Cluster expansion of a lattice gas on the Cairo pentagonal lattice: how to share the energy among clusters

The infinite Cairo pentagonal lattice has sites (0,0), (4,4) of type A and (1,−3), (−3,−1), (3,1), (−1,3) of type B, repeated with periods (8,0) and (0,8), with metric R² = x² + y². Each site has an occupation n = 0 or 1, and H = Σ V nᵢnⱼ + Σ W nᵢnⱼnₖ − Σ μ nᵢ, counting each pair once, with couplings labelled by symmetry class. W₁ acts on every image of the right triangle (0,0), (3,1), (−1,3) (4/3 per site). W₂ acts on every image of the triangle (5,−1), (0,0), (3,1) (4/3 per site).

class | R² | example | pairs per site
1 | 8 | (5,−1) to (3,1), B–B | 1/3
2 | 10 | (0,0) to (3,1), A–B | 4/3
4 | 26 | (0,0) to (1,5), A–B | 4/3

Bound the ground-state energy per site, E₀, for (V₁, V₂, V₄, W₁, W₂, μ) = (6, 3, −1, 1, −1, 5), (6, −1, 2, −3, 2, 3) and (4, 3, 1, 1, −1, 4).

With spatial averages θ = ⟨n⟩, P = ⟨nᵢnⱼ⟩ and T = ⟨nᵢnⱼnₖ⟩, the energy per site is E = (1/3)V₁P₁ + (4/3)V₂P₂ + (4/3)V₄P₄ + (4/3)W₁T₁ + (4/3)W₂T₂ − (1/3)μθ_A − (2/3)μθ_B. If a cluster's energy ε averages to E over its symmetry images, then E₀ ≥ min ε. Equal shares divide each coefficient by the number of such terms in the cluster. Optimized shares, from a linear program, move weight between terms that are congruent under the lattice's symmetries. Consistent marginals also allow differences of congruent products that are not in H, which average to zero too. Every bound is checked exactly on all states. The clusters need not be nested, and a site's letter also stands for its value.

sites | cluster | terms in θ_A, θ_B, P₁, P₂, P₄, T₁, T₂ | states up to symmetry
5 | a (0,0), b (3,1), c (−1,3), d (4,4), e (1,5) | 2, 3, 1, 4, 2, 2, 2 | 20
8 | a (4,−4), b (1,−3), c (5,−1), d (0,0), e (8,0), f (3,1), g (7,3), k (4,4) | 4, 4, 1, 8, 4, 4, 4 | 84
10 | a (7,−5), b (4,−4), c (9,−3), d (5,−1), e (0,0), f (8,0), g (3,1), k (−1,3), l (4,4), m (1,5) | 4, 6, 3, 8, 8, 4, 8 | 288
12 | a (7,−5), b (4,−4), c (1,−3), d (9,−3), e (5,−1), f (0,0), g (8,0), k (3,1), l (−1,3), m (7,3), o (4,4), p (1,5) | 4, 8, 3, 12, 8, 8, 8 | 1104

The 5-site cluster can be checked by hand. The table below lists its states up to symmetry, with their sums of the terms in θ_A, θ_B, P₁, P₂, P₄, T₁, T₂, and their energies.
For (6, 3, −1, 1, −1, 5), equal shares for (θ_A, θ_B, P₁, P₂, P₄, T₁, T₂) are (−5/6, −10/9, 2, 1, −2/3, 2/3, −2/3), which gives ε₁ ≥ −49/18. Adding −(1/18)(ac + de) + (1/18)(ab + bd), which averages to 0, gives ε₁′ ≥ −8/3.
For (6, −1, 2, −3, 2, 3), equal shares are (−1/2, −2/3, 2, −1/3, 4/3, −2, 4/3), which gives ε₂ ≥ −9/2. Adding −(31/18)(c + e) + (31/9)b + (4/9)(ac + de) − (4/9)(ab + bd), which averages to 0, gives ε₂′ ≥ −25/9.
For (4, 3, 1, 1, −1, 4), equal shares are (−2/3, −8/9, 4/3, 1, 2/3, 2/3, −2/3), which gives ε₃ ≥ −16/9. Adding −(4/9)(c + e) + (8/9)b, which averages to 0, gives ε₃′ ≥ −4/3.

abcde | sums of its terms | 18ε₁ | 18ε₁′ | 6ε₂ | 18ε₂′ | 9ε₃ | 3ε₃′
00000 | 0, 0, 0, 0, 0, 0, 0 | 0 | 0 | 0 | 0 | 0 | 0
00001 | 0, 1, 0, 0, 0, 0, 0 | −20 | −20 | −4 | −43 | −8 | −4
00010 | 1, 0, 0, 0, 0, 0, 0 | −15 | −15 | −3 | −9 | −6 | −2
00011 | 1, 1, 0, 1, 0, 0, 0 | −17 | −18 | −9 | −50 | −5 | −3
00101 | 0, 2, 1, 0, 0, 0, 0 | −4 | −4 | 4 | −50 | −4 | −4
00110 | 1, 1, 0, 0, 1, 0, 0 | −47 | −47 | 1 | −28 | −8 | −4
00111 | 1, 2, 1, 1, 1, 0, 1 | −25 | −26 | 15 | −9 | −1 | −3
01000 | 0, 1, 0, 0, 0, 0, 0 | −20 | −20 | −4 | 50 | −8 | 0
01001 | 0, 2, 0, 0, 0, 0, 0 | −40 | −40 | −8 | 7 | −16 | −4
01010 | 1, 1, 0, 1, 0, 0, 0 | −17 | −16 | −9 | 27 | −5 | 1
01011 | 1, 2, 0, 2, 0, 1, 0 | −7 | −7 | −27 | −50 | 2 | 2
01101 | 0, 3, 1, 0, 0, 0, 0 | −24 | −24 | 0 | 0 | −12 | −4
01110 | 1, 2, 0, 1, 1, 0, 0 | −49 | −48 | −5 | 8 | −7 | −1
01111 | 1, 3, 1, 2, 1, 1, 1 | −15 | −15 | −3 | −9 | 6 | 2
10010 | 2, 0, 0, 0, 0, 0, 0 | −30 | −30 | −6 | −18 | −12 | −4
10011 | 2, 1, 0, 1, 1, 0, 0 | −44 | −45 | −4 | −35 | −5 | −3
10111 | 2, 2, 1, 2, 2, 0, 2 | −46 | −48 | 26 | 32 | 2 | −2
11010 | 2, 1, 0, 2, 0, 0, 0 | −14 | −12 | −14 | 4 | −2 | 2
11011 | 2, 2, 0, 3, 1, 1, 0 | −16 | −15 | −24 | −49 | 11 | 5
11111 | 2, 3, 1, 4, 2, 2, 2 | −6 | −6 | −6 | −18 | 24 | 8

For (6, 3, −1, 1, −1, 5), take vacancies only at (1,−3), (5,−1), (−5,1), (−1,3), (4,4), with periods (8,8), (8,−8) (12-site cell). Its moments (θ_A, θ_B, P₁, P₂, P₄, T₁, T₂) are (3/4, 1/2, 0, 1/4, 1/2, 0, 0), so E₀ ≤ −31/12. The table gives a lowest state of each cluster under equal shares, and its lower bounds. Gaps, in brackets, are relative to the ordering energy (a uniformly random configuration’s energy minus this one’s), −4/3 + 31/12 = 5/4. An entry “same” repeats the bound to its left.

sites | lowest state | equal | optimized | marginals
5 | 01110 | −49/18 (11%) | −8/3 (6.7%) | same
8 | 01110011 | −3 (33%) | −8/3 (6.7%) | −31/12
10 | 0110011110 | −31/12 | same | same
12 | 010101010101 | −8/3 (6.7%) | −31/12 | same

So E₀ = −31/12. On 5 sites equal shares pick 01110, which, averaged over the cluster's symmetries, gives ⟨ab⟩ = 1/2 but ⟨ac⟩ = 0, although these are congruent. On 8 sites optimized shares still allow 01110011 (2/3) and 10111101 (1/3), which give ⟨ae⟩ = 2/3 but ⟨ad⟩ = 1/3.

For (6, −1, 2, −3, 2, 3), take vacancies only at (1,−3), (−3,−1), (0,0), (3,1), (−1,3), with periods (8,8), (8,−8) (12-site cell). Its moments are (3/4, 1/2, 0, 1/2, 1/4, 1/4, 0), so E₀ ≤ −11/4. Gaps, in brackets, are relative to the ordering energy, −5/6 + 11/4 = 23/12.

sites | lowest state | equal | optimized | marginals
5 | 01011 | −9/2 (91%) | −25/9 (1.4%) | same
8 | 01010111 | −14/3 (100%) | −25/9 (1.4%) | −11/4
10 | 0010111011 | −11/4 | same | same
12 | 001101110111 | −65/18 (45%) | −11/4 | same

So E₀ = −11/4. On 5 sites equal shares pick 01011, which gives ⟨b⟩ = 1 but ⟨c⟩ = 1/2. On 8 sites optimized shares still allow 00100100 (1/3) and 01010111 (2/3), which give ⟨ace⟩ = 1/3 but ⟨abd⟩ = 0.

For (4, 3, 1, 1, −1, 4), take particles only where y ≡ 1 mod 4 (6-site cell). Its moments are (0, 1/2, 0, 0, 0, 0, 0), so E₀ ≤ −4/3. Gaps, in brackets, are relative to the ordering energy, −1/3 + 4/3 = 1. Consistent marginals gain nothing over optimized shares on these clusters.

sites | lowest state | equal | optimized
5 | 01001 | −16/9 (44%) | −4/3
8 | 01000110 | −2 (67%) | −4/3
10 | 0010001001 | −4/3 | same
12 | 001100010101 | −5/3 (33%) | −4/3

So E₀ = −4/3.

The linear programs for the two largest clusters took 0.1 s on 10 sites and 0.4 s on 12 sites.